A particle in a floor plan of 13 rectangles

· · · A ·
· B C D E
· F G H I
J K L M ·

The columns are 3, 1, 3, 4 and 2 wide, and the rows, from the top, 2, 2, 2 and 1 high. Bound the lowest eigenvalue λ of the continuum −∇² in the lettered region, with ψ = 0 on its walls. Which shared edges matter most to the lower bound?

Bounds are rounded outwards (lower ones down, upper ones up). Gaps and losses come from the printed bounds.

Enlarging the region lowers λ, so the enclosing 13×7 box gives λ ≥ π²(1/169 + 1/49) ≥ 0.2598. Rounding it into a disc of the same area 59 also lowers it (Faber–Krahn), so λ ≥ 2.4048²π/59 ≥ 0.3079. Along a wall-to-wall chord of length ℓ, the kinetic energy is at least π²/ℓ² per unit probability. Summed over the axis-parallel chords through a point, 1/ℓ² is 1/121 + 1/49 = 170/5929 in M; 1/100 + 1/49 = 149/4900 in D and H; 1/121 + 1/25 = 146/3025 in K and L; 1/100 + 1/25 = 1/20 in B, C, F and G; 1/100 + 1/16 = 29/400 in E and I; 1/49 + 1/16 = 65/784 in A; and no less in J. So λ ≥ 170π²/5929 ≥ 0.2829.

The inscribed 8×5 rectangle BCDFGHKLM gives λ ≤ 89π²/1600 ≤ 0.5490. A better trial state mixes the normalized ground states of three rectangles, each extended by zero: u₁ on BCDFGHKLM (8×5, level 0.5490), u₂ on BCDEFGHI (10×4, level 0.7156) and u₃ on ADHM (4×7, level 0.8183). Where they overlap, (∫uᵢuⱼ, ∫∇uᵢ·∇uⱼ) is (0.864, 0.427) for u₁u₂; (0.515, 0.184) for u₁u₃; (0.640, 0.193) for u₂u₃. These are rounded to the safe side, and ψ = 10u₁ + 3u₂ + 4u₃ has ∫ψ² ≥ 233.4 and ∫|∇ψ|² ≤ 119.4052, so λ ≤ 0.5116.

Hersch's method gives each shared edge its own number p, and adds p∫ψ² over that edge to the energy on one side and −p∫ψ² on the other, which changes nothing in total. Each rectangle then separates into intervals with these Robin coefficients at their ends (∞ at walls), and λ is at least the lowest rectangle's level. The table gives each interval's two coefficients and its ground state, with rounded constants and coordinates measured within the rectangle, and adds up the exact levels, each rounded down.

rectangle | x ends: ground state | y ends: ground state | level ≥
A | (∞, ∞): sin(πx/4) | (−0.63, ∞): sinh(0.453(2−y)) | 0.616 − 0.206 = 0.410
B | (∞, −0.97): sin(0.299x) | (−0.27, ∞): sin(0.561(2−y)) | 0.089 + 0.314 = 0.403
C | (0.97, −0.36): sinh(0.304x + 0.32) | (−0.11, ∞): sin(0.708(2−y)) | −0.093 + 0.501 = 0.408
D | (0.36, 0.67): sin(0.426(4−x) + 0.57) | (0.01, 0.63): cos(0.474y − 0.021) | 0.181 + 0.224 = 0.405
E | (−0.67, ∞): sinh(0.523(2−x)) | (0.07, ∞): sin(0.828(2−y)) | −0.274 + 0.684 = 0.410
F | (∞, −1): x | (0.75, 0.27): cos(0.635y − 0.87) | 0.403
G | (1, −0.16): sin(0.253x + 0.25) | (0.87, 0.11): cos(0.583y − 0.98) | 0.064 + 0.340 = 0.404
H | (0.16, 0.59): sin(0.360(4−x) + 0.55) | (0.94, −0.01): sin(0.522y + 0.51) | 0.129 + 0.272 = 0.401
I | (−0.59, ∞): sinh(0.374(2−x)) | (∞, −0.07): sin(0.738y) | −0.140 + 0.544 = 0.404
J | (∞, −3.07): sinh(3.07x) | (∞, ∞): sin(πy) | −9.425 + 9.869 = 0.444
K | (3.07, −0.88): sinh(0.546x + 0.18) | (∞, −0.75): sin(0.845y) | −0.299 + 0.713 = 0.414
L | (0.88, −0.21): sin(0.151x + 0.17) | (∞, −0.87): sin(0.616y) | 0.022 + 0.380 = 0.402
M | (0.21, ∞): sin(0.493(4−x)) | (∞, −0.94): sin(0.422y) | 0.243 + 0.177 = 0.420

Hence λ ≥ 0.401, set by H. Subdividing tightens this. Each row below uses the optimal p on its grid for the lower bound, and Rayleigh–Ritz with piecewise biquadratic functions for the upper one. Graded parts grow as 1:3:5:… from both ends.

parts per side | numbers p | functions | lower | upper | gap/upper | time
1 | 17 | 35 | 0.405 | 0.437 | 7.3% | 7 ms
2 equal | 86 | 173 | 0.412 | 0.433 | 4.8% | 20 ms
4 equal | 380 | 761 | 0.420 | 0.431 | 2.6% | 50 ms
8 equal | 1592 | 3185 | 0.4253 | 0.4301 | 1.1% | 0.2 s
8 graded | 1592 | 3185 | 0.4274 | 0.4296 | 0.51% | 0.2 s
16 graded | 6512 | 13025 | 0.42887 | 0.42951 | 0.15% | 1.3 s

The certificate's 0.401 closes 77% of the gap between Faber–Krahn's 0.3079 and the upper bound 0.42951.

The undivided rectangles give 0.4055 with optimal p. Here one edge at a time is held at p = 0, a plain Neumann cut, and the others are re-optimized.

edge | size of its best p | λ ≥ | loss
H–M | 0.95 | 0.2826 | 0.1229
A–D | 0.63 | 0.3007 | 0.1048
G–L | 0.87 | 0.3464 | 0.0591
D–E | 0.67 | 0.3634 | 0.0421
C–D | 0.36 | 0.3768 | 0.0287
H–I | 0.59 | 0.3771 | 0.0284
F–G | 1.00 | 0.3853 | 0.0202
G–H | 0.16 | 0.3966 | 0.0089
B–C | 0.97 | 0.3991 | 0.0064
C–G | 0.11 | 0.4009 | 0.0046
K–L | 0.87 | 0.4048 | 0.0007
L–M | 0.22 | 0.4049 | 0.0006
F–K | 0.76 | 0.4050 | 0.0005
J–K | 3.08 | 0.4052 | 0.0003

No other edge costs more than the last row. The largest p, 3.08 at J–K, isn't the most needed: its two rectangles hold <0.1% of the best trial state, and those of H–M hold 36%.